Weighted clusters for the spin-1/2 Heisenberg model on a six-coordinated tetragonal net, J = (1, −0.4)

Spins 1/2 sit on an infinite six-coordinated tetragonal net. Its 3D cell has four sites (A1 to A4), and A4(1,0,0) is A4 shifted by (1,0,0) cells. Each cell's twelve bonds form two symmetry classes:
class 1, J₁ = 1: A1–A4, A1–A4(1,0,0), A2–A3, A2–A3(0,−1,0) (making chains)
class 2, J₂ = −0.4: A1–A2, A1–A2(0,1,0), A1–A2(0,0,1), A1–A2(1,0,1), A3–A4, A3–A4(1,0,0), A3–A4(0,0,−1), A3–A4(0,1,−1) (making separate nets)
H = Σ J Sᵢ·Sⱼ counts each bond once, with ħ = 1. Bound the ground-state energy per site, e.

Bounds are rounded outwards (lower ones down, upper ones up). Unless stated otherwise, gaps and percentages come from the printed numbers.

Let c₁, c₂ be the means of ⟨S·S⟩ over each class. Then e = c₁ − 0.8 c₂. Adding angular momenta shows −c₂ ≥ −1/4 on a bond and 2c₁ ≥ −1 on a two-arm star (A1, A4, A4(1,0,0)). Multiplying by 0.8 and 0.5 and summing gives e ≥ −0.7000.

Any state bounds e from above. These repeat a unit along the given cell vectors, perhaps with commuting or disjoint gates on top, so that interval arithmetic can evaluate them on the infinite lattice.
optimized unit | repeated by | e ≤
four unentangled spins | (1,0,0) (0,1,0) (0,0,1) | −0.45 + 10⁻⁶
four spins with 12 commuting gates exp(−iθSᶻSᶻ), one a bond, in local axes | (1,0,0) (0,1,0) (0,0,1) | −0.5374
two 10-site clusters | (2,−1,0) (1,0,1) (0,2,−1) | −0.5327
two 10-site clusters joined by three 4-site gates | (2,0,1) (1,−1,2) (0,1,1) | −0.5420

For Anderson's cluster bound, spread one cell's total couplings, 4 for c₁ and −3.2 for c₂, over the matching terms in a cluster, to make an operator W. Averaged over its symmetry copies, ⟨W⟩ = 4e in the ground state, so e ≥ λ/4 for its lowest eigenvalue λ. The weights can be tuned, and other terms added with weights that cancel over equivalent places, since neither changes that average. These are six of 50 clusters tried with tuned weights, each the best trade-off of bound and simplicity in its size range, except V, picked as a weaker contrast:
I, a class-2 bond with three of its ten neighbours: A1, A2, A3, A2(0,1,0), A3(0,−1,0)
II, a square with four of its 14 neighbours: A1, A2, A3, A4, A2(0,1,0), A4(1,0,0), A1(−1,0,0), A3(0,−1,0)
III, A1 with four of its six neighbours and six further sites: A1, A4, A4(1,0,0), A2(0,0,1), A2(1,0,1), A1(1,0,0), A1(−1,0,0), A3(0,0,1), A3(1,0,1), A3(0,−1,1), A3(1,−1,1)
IV, A1 with its six neighbours and five further sites: A1, A4, A4(1,0,0), A3, A2, A2(0,1,0), A2(0,0,1), A2(1,0,1), A1(1,0,0), A1(−1,0,0), A3(0,1,0), A3(0,−1,0)
V, a square with eight of its 14 neighbours: A1, A2, A3, A2(0,1,0), A4, A4(1,0,0), A4(0,0,−1), A4(0,1,−1), A3(0,1,0), A3(0,−1,0), A2(0,0,1), A2(1,0,1)
VI, A1 with its six neighbours and nine further sites: A1, A4, A4(1,0,0), A3, A2, A2(0,1,0), A2(0,0,1), A2(1,0,1), A1(1,0,0), A1(−1,0,0), A3(0,1,0), A3(0,−1,0), A3(0,0,1), A3(1,0,1), A3(0,−1,1), A3(1,−1,1)

The table has certified lower bounds on e, with the number of free weights in brackets. The gap is from a row's best bound to the best trial state's energy, relative to that energy's magnitude, 0.5420.
cluster | sites | bonds by class | equal weights | tuned weights | added pair terms | added four-site terms | gap | seconds
I | 5 | 3+2 | −0.6676 | −0.6466 (3) | −0.6466 (4) | −0.6466 (5) | 19% | <0.1
II | 8 | 6+4 | −0.6493 | −0.6185 (3) | −0.6177 (7) | −0.6177 (45) | 14% | 0.3
III | 11 | 8+8 | −0.6255 | −0.5955 (4) | −0.5921 (8) | −0.5914 (24) | 9.1% | 0.9
IV | 12 | 8+8 | −0.6196 | −0.5865 (6) | −0.5851 (15) | −0.5845 (126) | 7.8% | 9
V | 12 | 6+10 | −0.6189 | −0.5897 (6) | −0.5852 (15) | −0.5846 (126) | 7.9% | 15
VI | 16 | 12+12 | −0.6129 | −0.5803 (8) | −0.5768 (24) | not run | 6.4% | 25
On VI, tuned weights close 46% of the gap from −0.6129 and added pair terms 4.9%.

Number the sites of VI from 1 to 16. Each row's terms share its weight evenly.
for | terms | equal weight | mean in a ground state of that W | tuned weight
c₁ | 1–2, 1–3 | 2/3 | −0.348 | 2.2
c₁ | 2–10, 3–9 | 2/3 | −0.503 | 0.7
c₁ | 4–5, 4–6 | 2/3 | −0.352 | 0.5
c₁ | 5–12, 6–11 | 2/3 | −0.578 | 0.3
c₁ | 7–13, 7–15, 8–14, 8–16 | 4/3 | −0.469 | 0.3
c₂ | 1–5, 1–6 | −8/15 | 0.174 | −1.5
c₂ | 1–7, 1–8 | −8/15 | 0.185 | −1.4
c₂ | 2–4, 3–4 | −8/15 | 0.190 | −0.1
c₂ | 2–13, 2–15, 3–14, 3–16 | −16/15 | 0.217 | −0.7
c₂ | 7–10, 8–9 | −8/15 | 0.213 | 0.5
Equal weights let c₁ be −0.578 on 5–12 but −0.348 on the equivalent 1–2. Tuning gives these two terms the weights 0.15 and 1.1, and both means become −0.420 in a mixture of the tuned W's lowest states. For total Sᶻ = 0, 1, 2, 3, 4, W's lowest levels are −2.3217, −2.3217, −2.3109, −2.2792, −2.0313, and no other sector goes below the least of them. With these rounded weights, interval Cholesky factorization proves W ≥ −2.3217, so e ≥ −0.5805. The table's −0.5803 comes from a separate certificate, with the weights tuned to seven decimals.

That optimum still tells apart operators that the lattice makes equivalent. Added terms equalize the sets (a), (b) and (c) in turn, each the best of up to four tried, using eight of the 16 further free weights.
set | added terms | mean just before its turn | weight
(a) | S·S on 4–13, 4–14, 4–15, 4–16 | 0.197 | −0.01
(a) | S·S on 5–7, 5–8, 6–7, 6–8 | 0.193 | −0.26
(a) | S·S on 11–13, 11–14, 12–15, 12–16 | 0.221 | 0.27
(b) | S·S on 1–9, 1–10 | 0.226 | 0.47
(b) | S·S on 2–3 | 0.224 | −0.39
(b) | S·S on 4–11, 4–12 | 0.224 | −0.18
(b) | S·S on 5–6 | 0.223 | −0.07
(b) | S·S on 13–15, 14–16 | 0.249 | 0.17
(c) | S·S on 1–13, 1–14, 1–15, 1–16 | −0.219 | 0.28
(c) | S·S on 2–5, 2–6, 3–5, 3–6 | −0.225 | −0.15
(c) | S·S on 9–14, 9–16, 10–13, 10–15 | −0.246 | −0.13
The ten earlier weights are now 1.93, 0.74, 0.65, 0.37, 0.31, −1.53, −0.7, −0.24, −0.94, 0.21. With this rounding, W ≥ −2.3111, so e ≥ −0.5778, a gain of 0.0027. With unrounded weights, the three steps bring 48%, 32% and 20% of the gain. The table's −0.5768 comes from a separate certificate, with all 24 free weights tuned to seven decimals.

The best lower bound is the table's entry for VI with added pair terms, whose certificate isn't printed. So −0.5768 ≤ e ≤ −0.5420, which is 0.0920 to 0.1268 below the unentangled state's −0.45. Quantum Monte Carlo on 864 sites at temperature 1/40 gives an uncertified −0.5503 ± 0.0001, 76% of the way from the lower bound to the upper.
uncertified mean | optimum of cluster VI | best trial state | difference × coefficient in e
c₁ | −0.4174 | −0.3928 | 0.0246
c₂ | 0.1991 | 0.1866 | 0.0100
The last column adds up to 0.0346, which differs from cluster VI's gap of 0.0348 owing to rounding.

Retuning cluster IV, without added terms, at other values of J₂ gives these bounds, beside its uncertified means:
J₂ | e ≥ | c₁ | c₂
−1 | −0.8588 | −0.38 | 0.24
−0.8 | −0.7648 | −0.39 | 0.23
−0.6 | −0.6734 | −0.40 | 0.22
−0.2 | −0.5108 | −0.45 | 0.16
0 | −0.4672 | −0.47 | 0.00
0.4 | −0.6260 | −0.41 | −0.28
Used as a trial state at another J₂, the original ground state has energy e + (2c₂)(J₂ + 0.4), which can't be below that row's bound. Since e ≤ −0.5420, J₂ = 0 gives c₂ ≥ (−0.4672 + 0.5420)/0.8 ≥ 0.093.